The transverse-field Ising model on a 16-site fragment of the square lattice, at Γ = 2

With Pauli matrices on 16 sites, H = C − Γ Σ Xᵢ and C = Σ J ZᵢZⱼ over 20 bonds:
J = 1 on 1–2, 1–5, 2–6, 3–4, 3–7, 4–5, 4–8, 5–6, 6–9, 7–8, 8–11, 9–10, 9–13, 10–14, 11–12, 11–15, 12–13, 12–16, 13–14, 15–16
Bound the lowest energy E₀.

Bounds are rounded outwards (lower ones down, upper ones up), and the values g(b) are rounded down before they are summed. Errors come from the printed bounds.

C is least, −20, in 2 configurations, such as {2,3,5,8,9,12,14,15} down. So −20 − 16×2 = −52 ≤ E₀ ≤ −32, the energy with every X = 1. Give each site half of its bonds' energy, of size at most ½Σ|J|. Xᵢ anticommutes with that, so E₀ ≥ −8×√(2² + 1²) − 8×√(2² + 1.5²) ≥ −37.889.

No off-diagonal element is positive, so E₀ ≥ min Hψ/ψ over configurations, for any ψ > 0 (Barta). Take ψ = r^(C/2) with r = 0.791. If flipping site i raises C by 2bᵢ, then Hψ/ψ = Σ g(bᵢ) with g(b) = −b/2 − 2×0.791ᵇ, which is at least −2.49 at b = 3, −2.252 at 2, −2.082 at 1, −2 at 0, −2.029 at −1, −2.197 at −2, −2.542 at −3. The worst configuration at 8 of the 19 values of C:
C | configurations | down spins of the worst | Hψ/ψ
−20 | 2 | {2,3,5,8,9,12,14,15} | 8g(3) + 8g(2) ≥ −37.936
−16 | 36 | {1,4,6,7,10,11,13} | 7g(3) + 6g(2) + g(1) + g(0) + g(−2) ≥ −37.221
−14 | 96 | {2,3,5,8,9,14,15} | 5g(3) + 7g(2) + 2g(1) + g(0) + g(−3) ≥ −36.92
−6 | 4640 | {2,3,5,8,9} | 5g(3) + 4g(2) + g(0) + 2g(−1) + 3g(−2) + g(−3) ≥ −36.649
0 | 12,312 | {1,4,6,7} | 3g(3) + 4g(2) + g(1) + g(−1) + 4g(−2) + 3g(−3) ≥ −37.003
6 | 4640 | {2,3,5} | g(3) + 3g(2) + 2g(1) + g(0) + 4g(−2) + 5g(−3) ≥ −36.908
16 | 36 | {1} | g(2) + g(0) + g(−1) + 6g(−2) + 7g(−3) ≥ −37.257
20 | 2 | {} | 8g(−2) + 8g(−3) ≥ −37.912
The other 11 values of C give at least −37.009, so Barta's bound is E₀ ≥ −37.936.

The eigenvector certifies −34.76841 ≤ E₀ ≤ −34.76840. It has mean X ≈ 0.89, and weight ≈ 0.0091 on the 2 minima of C. Optimized Barta and Rayleigh bounds, with sizes counted after symmetry, and errors from that upper end relative to the 2.7684 that it gains below −32:
  log ψ ∝ C (1 parameter): −37.924 (114%) and −34.653 (4.2%)
  a weight per bond (4 parameters): −37.751 (108%) and −34.654 (4.1%)
  + ZᵢZⱼ at distance 2 (7 parameters, 0.2 s): −35.629 (31%) and −34.752 (0.59%)
  + all ZᵢZⱼ (20 parameters, 0.3 s): −35.156 (14%) and −34.7661 (0.083%)
  + any function of each bᵢ (21 parameters, 0.2 s): −34.998 (8.3%) and −34.7671 (0.047%)
Minimizing ⟨H⟩ subject only to ⟨O†O⟩ ≥ 0 needs no enumeration. It gives −34.996 (8.2%; 62 moments) with O spanned by 1 and single Paulis, −34.996 (8.2%; 123 moments) with bond ZZ too and −34.786 (0.64%; 744 moments, 0.7 s) with all bond strings.

The two simple lower bounds at other fields, each retuned:
Γ | anticommutation ≥ | r | Barta ≥ | E₀ ≤
0.25 | −20.42 | 0.412 | −20.48 | −20.20
1 | −25.74 | 0.662 | −25.83 | −23.42
3 | −52.14 | 0.8507 | −52.15 | −49.74
10 | −161.30 | 0.9514 | −161.31 | −160.50